OH⁸⁺ at a bond length of 0.5: finding a lower bound with a short, complete proof

An electron moves around two fixed nuclei on the z axis: A, of charge 8, at z = −0.25, and B, of charge 1, at z = 0.25. Its distances are a from A and b from B. E is the ground-state energy. In atomic units, without the constant Coulomb energy between A and B,
  H = −∇²/2 + V, with V = −8/a − 1/b.
A large variational calculation gives E ≈ −34.0069 (computed), and the continuum starts at 0. The task is to prove a lower bound without a basis set, and to find an upper bound.

Use the prolate spheroidal coordinates λ = 2(a + b) and μ = 2(a − b), and let p = λ² − μ², so that λ ≥ 1, −1 ≤ μ ≤ 1 and V = 28μ/p − 36λ/p. The lowest state is unique and has no nodes, so it is a function of λ and μ. With Δ = ∇²,
  |∇λ|² = 16(λ² − 1)/p, |∇μ|² = 16(1 − μ²)/p, ∇λ·∇μ = 0, Δλ = 32λ/p, Δμ = −32μ/p.

The local energy of φ = exp(−S) is
  W = Hφ/φ = V + ΔS/2 − |∇S|²/2.
For any state ψ of this form, integration by parts gives ⟨ψ|H − W|ψ⟩ = ∫|∇ψ − ψ∇φ/φ|²/2 ≥ 0, so E ≥ inf W (Barta's inequality). Here S must be finite inside the region. It may have cusps, but no kink across a surface, which would add a delta function to W. To be checked by hand, the proof must be short, so allow at most 25 terms in the numerator of W minus a constant, as one fraction in λ and μ. Limits are for ε → 0⁺. Proved bounds are rounded outwards, the window comes from the printed bounds, and its percentage is rounded up.

A beam search adds simple terms to S one at a time, within that limit, with constants sized from the variational calculation. At each step it keeps up to three forms of S, judged by their gap to the computed E and the length of the numerator, and in all it tries about 70. The steps below retrace the start of the winning form, and show in hindsight that all but the last fall short of the final bound. Each new term is compared with others that are picked afterwards, from those that do clearly worse, or from the best few of those that are too long for the search.

Start with S = αλ + βμ, for which
  W = −8α²(λ² − 1)/p − 8β²(1 − μ²)/p + 4(4α − 9)λ/p + 4(7 − 4β)μ/p.
A search over simple configurations finds a few that bound inf W from above.
  At λ = 1 + ε, μ = 1 (at B), εW tends to C₁ = 8α − 8β − 4, which must not be negative.
  At λ = 1.5, μ = −1 (on the axis, 0.13 from A), W is W₁ = −8α² + 96α/5 + 64β/5 − 328/5.
So inf W ≤ W₁ + 8C₁/5 = −8α² + 32α − 72 = −40 − 8(α − 2)². Whatever the coefficients, that is at most −40.

Some candidates for a term γf, with all the coefficients optimized (computed):
  f | terms in the numerator | best γ | inf W
  ln(2 − μ²) | 13 | 0.13 | −35.07
  1/(2 − μ) | 17 | −0.58 | −34.11
  ln(1 + λ²) | 13 | no gain (meaning under about 1% of what is left to gain)
  μ² | 7 | −0.11 | −34.66
The winning form has f = 1/(2 − μ), for which Δf = (32(1 − μ²)/(2 − μ)³ − 32μ/(2 − μ)²)/p, so that S = αλ + βμ + γ/(2 − μ).
The winning form has one more term, ln(1 + λ), which raises inf W to about −34.018 (computed). But no short proof is found beyond this step, so stop here.
This step's optimum has α ≈ 2.02, β ≈ 2.05 and γ ≈ −0.576. To leave room to round the coefficients, aim for E ≥ −34.12. No short proof of that is found, so settle for E ≥ −34.14. The best bound proved along the way is E ≥ −34.12, with S = 101λ/50 + 41μ/20 − 23/(40(2 − μ)), but its proof is not short enough to check by hand.

Round the coefficients to fractions one at a time, optimizing the rest again. Repeat with larger denominators, and keep the shortest proof found. With S = 2.025λ + 2.05μ − 0.575/(2 − μ),
  p(V + 34.14) = 34.14λ² − 36λ + 28μ − 34.14μ²
  pΔS/2 = 32.4λ − 32.8μ + 9.2μ/(2 − μ)² − 9.2(1 − μ²)/(2 − μ)³
  p|∇S|²/2 = 32.805(λ² − 1) + 8(1 − μ²)(2.05 − 0.575/(2 − μ)²)²
The variables separate, as p(W + 34.14) = F + G with
  F = 32.805 − 3.6λ + 1.335λ²
  G = −4.8μ − 34.14μ² + 9.2μ/(2 − μ)² − 9.2(1 − μ²)/(2 − μ)³ − 8(1 − μ²)(2.05 − 0.575/(2 − μ)²)²
Numerically, F is lowest near λ = 1.35, at 30.378, and G near μ = −1.00, at −30.362. As p > 0, it is enough to prove F ≥ 30.37 and G ≥ −30.37.
Clearing the denominators of F,
  N = 200(F − 30.37) = 487 − 720λ + 267λ²
Put λ = 1 + w, with w ≥ 0. Then
  N = 34 − 186w + 267w²
    Its terms come closest to cancelling near w = 0.36, so try simple squares, including some that are small there, and choose among them by linear programming:
    = 17(4 − 11w)²/8 + w + 79w²/8
Clearing the denominators of G,
  M = 200(2 − μ)⁴(30.37 + G) = 479 − 448μ − 1011μ² + 576μ³ + 762μ⁴ − 128μ⁵ − 104μ⁶
Put μ = 1 − 2v, with 0 ≤ v ≤ 1. Then
  M = 126 − 2084v + 9796v² − 2112v³ − 23008v⁴ + 24064v⁵ − 6656v⁶ = 10v³(14 − 15v)² + 104(1 − 9v + 8v²)²(1 − v²) + 534v(1 − 9v + 8v²)²/5 + 21(1 − 8v)²(1 − v) + 1 + 191v/5 + 272v²/5 + 82v³/5 + 16v⁴/5 + 14v⁵/5
In the final forms, every term is a product of squares and of factors that are nonnegative in the allowed ranges, so W ≥ −34.14 everywhere, and E ≥ −34.14.

For an upper bound, try ψ = P exp(−S), with S = αλ and P a polynomial. With the parameters optimized (computed), a constant polynomial gives −20.584. Add up to three more terms, one at a time, for as long as each closes at least 5% of the gap to the computed E and leaves the working short.
For the first of them, 10 candidates are tried. The best, and a few of those that do clearly worse, would give:
  μ: −29.189
  μ³: −26.292
  μ²: −21.143
Keep μ.
The other nine are tried for the next term, and are listed in the same way:
  μ⁴: −32.470
  μ²: −33.092
  λ²: −29.189
  λμ: −29.189
Keep μ².
The other eight are tried for the next term, and are listed in the same way:
  λ²μ²: −33.092
  λμ²: −33.092
  λ²: −33.092
  μ³: −33.916
  λμ: −33.092
Keep μ³.

Take S = 2λ and P = 3 − 6μ + 8μ² − 5μ³. By the variational principle E ≤ ⟨WP² + |∇P|²/2⟩/⟨P²⟩, where ⟨X⟩ is the mean of X with weight exp(−2S). Here
  W = V + ΔS/2 − |∇S|²/2 = 4(8 − λ + 7μ − 8λ²)/p
  P² = 9 − 36μ + 84μ² − 126μ³ + 124μ⁴ − 80μ⁵ + 25μ⁶
  |∇P|²/2 = 8(36 − 192μ + 400μ² − 288μ³ − 211μ⁴ + 480μ⁵ − 225μ⁶)/p
The volume element is proportional to λ² − μ², with μ from −1 to 1 and λ from 1 to ∞. Every integrand is then a polynomial times exp(−kλ), and the integrals Aₙ of λⁿ exp(−kλ) obey Aₙ = A₀ + nAₙ₋₁/k.
With the exact means, ⟨P²⟩ = 1072/21 and ⟨WP² + |∇P|²/2⟩ ≈ −1731.07, which proves E ≤ −33.910.

Together, −34.14 ≤ E ≤ −33.910, a window of 0.23. The continuum starts at 0, so the state is bound, and the window is at most 0.68% of its binding energy.